Lowest energy at 3 flux quanta per cell in a rectangular lattice with plane group p2mm

A spinless charge in the infinite plane has H = (−i∇ − A)² + V, with

V = −0.1 C₁ − 0.1 C₂ + 0.05 C₃
C₁ = cos x
C₂ = cos x cos y
C₃ = cos 2x

The coordinates are the phases bᵢ·r of the cell's reciprocal basis, so ∇² = ∂x² + 1.5∂y², with energies in units of ħ²b₁²/2m. Reciprocal vectors G = (h, j) have integer entries, and |G|² = h² + 1.5j². Lengths are in units of 1/b₁. The field B = curl A is uniform, and B times the cell's area is 2π × 3. Bound the bottom E₀ of the spectrum.

Bounds are rounded outwards (lower ones down, upper ones up) unless marked ≈, and the factors exp(−X/2) and √(1 − exp(−X)) below are rounded up. Percentages come from the printed numbers.

The cell's area is 4π²/√1.5, so B ≈ 0.5847726, and without V the Landau levels are (2n + 1)B. Term by term V ≥ −(0.1×1 + 0.1×1 + 0.05×1) = −0.25, and subdividing the cell proves V ≥ v = −0.151. Hence E₀ ≥ B + v ≥ 0.4337. By the diamagnetic inequality, E₀ is also at least its value with no field, which plane waves put above −0.0061. To mix the two, let K = (−i∇ − A)² ≥ B and write H = 0.9K + (0.1K + V). The bracket is at least the bottom of −0.1∇² + V, which plane waves put above −0.0446. So E₀ ≥ 0.9B − 0.0446 ≥ 0.4816, better than either.

Let P project on the lowest Landau level. It turns a wave exp(iG·r) into exp(−X/2) times a unitary, with X = |G|²/2B. These are the waves of V and V²:

wave | G² | sum of coefficients' sizes ≤ | X | exp(−X/2) ≤
C₁ | 1 | 1 | 0.8550 | 0.653
C₂ | 2.5 | 1 | 2.138 | 0.344
C₃ | 4 | 1 | 3.420 | 0.181
C₄ = cos y | 1.5 | 1 | 1.283 | 0.527
C₅ = cos 2x cos y | 5.5 | 1 | 4.70 | 0.096
C₆ = cos 2y | 6 | 1 | 5.13 | 0.077
C₇ = cos 3x | 9 | 1 | 7.70 | 0.022
C₈ = cos 2x cos 2y | 10 | 1 | 8.55 | 0.014
C₉ = cos 3x cos y | 10.5 | 1 | 8.98 | 0.012
C₁₀ = cos 4x | 16 | 1 | 13.7 | 0.002

So ‖PVP‖ ≤ 0.1×0.653 + 0.1×0.344 + 0.05×0.181 = 0.10875. Each wave leaks out of the level with amplitude √(1 − exp(−X)), so the squared coupling to higher levels is at most (0.1×0.759 + 0.1×0.94 + 0.05×0.984)² ≤ 0.0481. It's also at most ‖PV²P‖, and
V² = 0.00875 − 0.005 C₁ − 0.005 C₂ + 0.0075 C₃ + 0.01 C₄ + 0.01 C₅ + 0.0025 C₆ − 0.005 C₇ + 0.0025 C₈ − 0.005 C₉ + 0.00125 C₁₀
makes that at most 0.00875 + 0.005×0.653 + 0.005×0.344 + 0.0075×0.181 + 0.01×0.527 + 0.01×0.096 + 0.0025×0.077 + 0.005×0.022 + 0.0025×0.014 + 0.005×0.012 + 0.00125×0.002 ≤ 0.0218. The two blocks of H are at least B − 0.10875 ≥ 0.47602 and 3B + v ≥ 1.60331. The 2×2 matrix with that diagonal and squared coupling 0.0218 gives E₀ ≥ 0.4570, which is no improvement. From above, the level's Gaussian state damps each wave by exp(−X). Centred at (0, 0)π, where C₁ ≈ 1.000, C₂ ≈ 1.000 and C₃ ≈ 1.000, it gives E₀ ≤ 0.5321.

The unitaries for (1, 0) and (0, 1) commute up to exp(±2πi × 1/3), so they reduce to 3×3 clock and shift matrices, times phases exp(iθ₁) and exp(iθ₂). Now let P keep N levels. At each θ, Ritz's method gives an upper bound. Any E < (2N + 1)B + v is a lower one if no eigenvalue falls below it on subtracting [PV²P − (PVP)²]/[(2N + 1)B + v − E] (Schur). The best state's energy is stationary in θ, so a grid of half-spacing δ misses it by at most ½Σ|V(G)|(|h| + |j|)²δ² ≈ 0.350δ², an allowance that the lower bounds include.

N | (2N + 1)B + v | E₀ ≥ | E₀ ≤ | width/(B − E₀) | allowance for θ | time
1 | 1.60 | 0.5224 | 0.5265 | 6.8% | 1.5×10⁻⁵ | 2.1 s
2 | 2.77 | 0.5238 | 0.5251 | 2.1% | 1.5×10⁻⁵ | 2.1 s
4 | 5.11 | 0.52410 | 0.52424 | 0.23% | 1.5×10⁻⁵ | 2.3 s
8 | 9.79 | 0.524130 | 0.524150 | 0.033% | 1.5×10⁻⁵ | 2.9 s
20 | 23.82 | 0.524130 | 0.524146 | 0.026% | 1.5×10⁻⁵ | 10 s

So 0.524130 ≤ E₀ ≤ 0.524146, and the lattice lowers the energy by between 0.060626 and 0.060643. The lowest level's upper bound alone finds 96% of the proved 0.060626. At other fields:

flux quanta | B | E₀ | B − E₀
0 | 0 | [−0.0061, −0.0060] | [0.0060, 0.0061]
2 | 0.38985 | [0.3384, 0.3388] | [0.0510, 0.0515]
3 | 0.5847726 | [0.524130, 0.524146] | [0.060626, 0.060643]
6 | 1.16955 | [1.0765, 1.0769] | [0.0926, 0.0931]